A moment bootstrap for the ionic t–V model on the chain at n = 1/2

Spinless fermions move on an infinite one-dimensional lattice with sites A and B in each cell. Each cell's bonds, with the far end's cell offset in brackets, are A–B, B–A(1). Each site has two bonds.

  H = Σ_bonds [−t T_ij + V q_i q_j] + Σ_sites ε q_i,

with T_ij = c†_i c_j + h.c. and q_i = n_i − ½. Here t = 1 and V = −1; ε = −0.25 on A; ε = 0.25 on B. There are n = 1/2 fermions per site, or 1 per cell, and e is the ground-state energy per site. Which families of operators raise the lower bound on e most?

Bounds on e are rounded outwards (lower ones down, upper ones up). Gaps and percentages come from the rounded bounds.

For any operators O_a, the matrix ⟨O_a† O_b⟩ is positive semidefinite. The expectation values (moments) of a ground state averaged over the symmetries of H, particle–hole included, obey this. So the least energy of all symmetric moments that do, and that have the given density, is a lower bound, which a sum of squares certifies. Sites are named by position, so B1 is site B of cell 1. The equations of motion
  [c(A1), H] = −[c(B0) + c(B1)] − 0.25 c(A1) − [q(B0) + q(B1)] c(A1),
  [c(B0), H] = −[c(A0) + c(A1)] + 0.25 c(B0) − [q(A0) + q(A1)] c(B0)
suggest which O to try.

Positive density matrices on single bonds, kept throughout, give e ≥ −0.75779. At that optimum the amplitudes g = ⟨c†_i c_j⟩ around site A have Σg² = 2 × 0.496² ≈ 0.492, above Pauli's limit ⟨n⟩(1 − ⟨n⟩) = 0.562 × 0.438 ≈ 0.246. Operators are taken from windows: those of radius 0 to 15, counted in bonds, around the sites A0 B0 A1 B1 A2 B2 A3 B3 hold 8, 10, 12, 14, …, 36 and 38 sites. Taking as O every c_i and c†_i in the largest window gives −0.57679. With windows of radius 0, 1, 2, 3, 5, 8, 12 and 15 this bound is −0.58419, −0.58125, −0.57969, −0.57877, −0.57781, −0.57720, −0.57689 and −0.57679.

Upper bounds come from trial states. Uncorrelated sites, filled at random so as to minimize just the on-site terms, have energy 0.125. A Hartree–Fock state with about equal densities on equivalent sites gives e ≤ −0.54601. A matrix-product state of bond dimension 16 gives e ≤ −0.55747. A gap is the distance from a lower bound to −0.55747, relative to the energy 0.125 + 0.55747 = 0.68247 gained over the uncorrelated sites.

Each round now tries every remaining family and keeps the best. One-site operators fill the window of radius 7, and the others that of radius 6, which has 19 bonds. Here a pair i, j is a bond; a triple i, j, k is any three connected sites; l is two bonds from i. Adjoints are included. The 7-site ρ is the density matrix of the sites A0 B0 A1 B1 A2 B2 A3. A ground state also has ⟨[H, O]⟩ = 0, which is tried for number-conserving O of low degree whose equation needs no new moments. Each entry is the rise of the rounded lower bound, in percent of the distance 0.01932 from −0.57679 to the upper bound, and 0 stands for anything under 0.05.
family | new moments at first | round 1 | round 2 | round 3 | round 4
{n_i, c†_i c_j} | 74 | 35.0 | 4.6 | 0.7 | 0.3
c_i c_j | 18 | 0 | 0 | 0 | 0
q_i c_j | 107 | 56.0 | 7.1 | 3.1 | 2.3
c†_i c_j c_k | 180 | 2.4 | 8.0 | 3.2 | kept
q_i q_j c_k | 184 | 0 | 8.8 | kept | kept
c_i c_j c_k | 20 | 0 | 0 | 0 | 0
c†_i c_l | 34 | 0 | 0 | 0 | 0
c_i c_l | 18 | 0 | 0 | 0 | 0
q_i c_l | 104 | 0 | 4.3 | 3.0 | 1.6
7-site ρ | 697 | 73.8 | kept | kept | kept
⟨[H, O]⟩ = 0 | 0 | no equations | 0.7 | 0.2 | 0
Once 7-site ρ is in, the gain from q_i q_j c_k grows from 0% to 8.8%. Once 7-site ρ is in, the gain from c†_i c_j c_k grows from 2.4% to 8.0%. Most of what q_i c_j offered in round 1 is also supplied by 7-site ρ. Most of what {n_i, c†_i c_j} offered in round 1 is also supplied by 7-site ρ.

In the ladder each row adds to those above it. The last columns are some uncertified means at one optimum. Sums and limits use their unrounded values.
added | moments | largest matrix | seconds for this solve alone | lower bound | gap | q_i on A | q_i on B | T_ij | q_i q_j | Σg² | Pauli's limit
bonds only | 3 | 2 | <0.1 | −0.75779 | 29% | 0.062 | −0.062 | 0.992 | −0.250 | 0.492 | 0.246
c_i | 39 | 38 | <0.1 | −0.57679 | 2.8% | 0.065 | −0.065 | 0.634 | −0.074 | 0.201 | 0.246
7-site ρ | 736 | 38 | 1 | −0.56253 | 0.74% | 0.060 | −0.060 | 0.623 | −0.075 | 0.194 | 0.246
q_i q_j c_k | 880 | 92 | 2 | −0.56083 | 0.49% | 0.062 | −0.062 | 0.621 | −0.076 | 0.193 | 0.246
c†_i c_j c_k | 1141 | 146 | 4 | −0.56021 | 0.40% | 0.061 | −0.061 | 0.621 | −0.076 | 0.193 | 0.246
q_i c_j | 1380 | 184 | 7 | −0.55977 | 0.34% | 0.062 | −0.062 | 0.621 | −0.076 | 0.193 | 0.246
all the others at once | 1844 | 220 | 12 | −0.55941 | 0.28% | 0.064 | −0.064 | 0.621 | −0.078 | 0.193 | 0.246

From the bound −0.55977 after round 4, leaving out 7-site ρ costs 0.00141; c_i costs 0.00068; c†_i c_j c_k costs 0.00047; q_i c_j costs 0.00044; q_i q_j c_k costs 0.00033.

Result: −0.55941 ≤ e ≤ −0.55747, a gap of 0.28%. The best mean-field energy found, −0.54601, is too high by 0.01146 to 0.01340.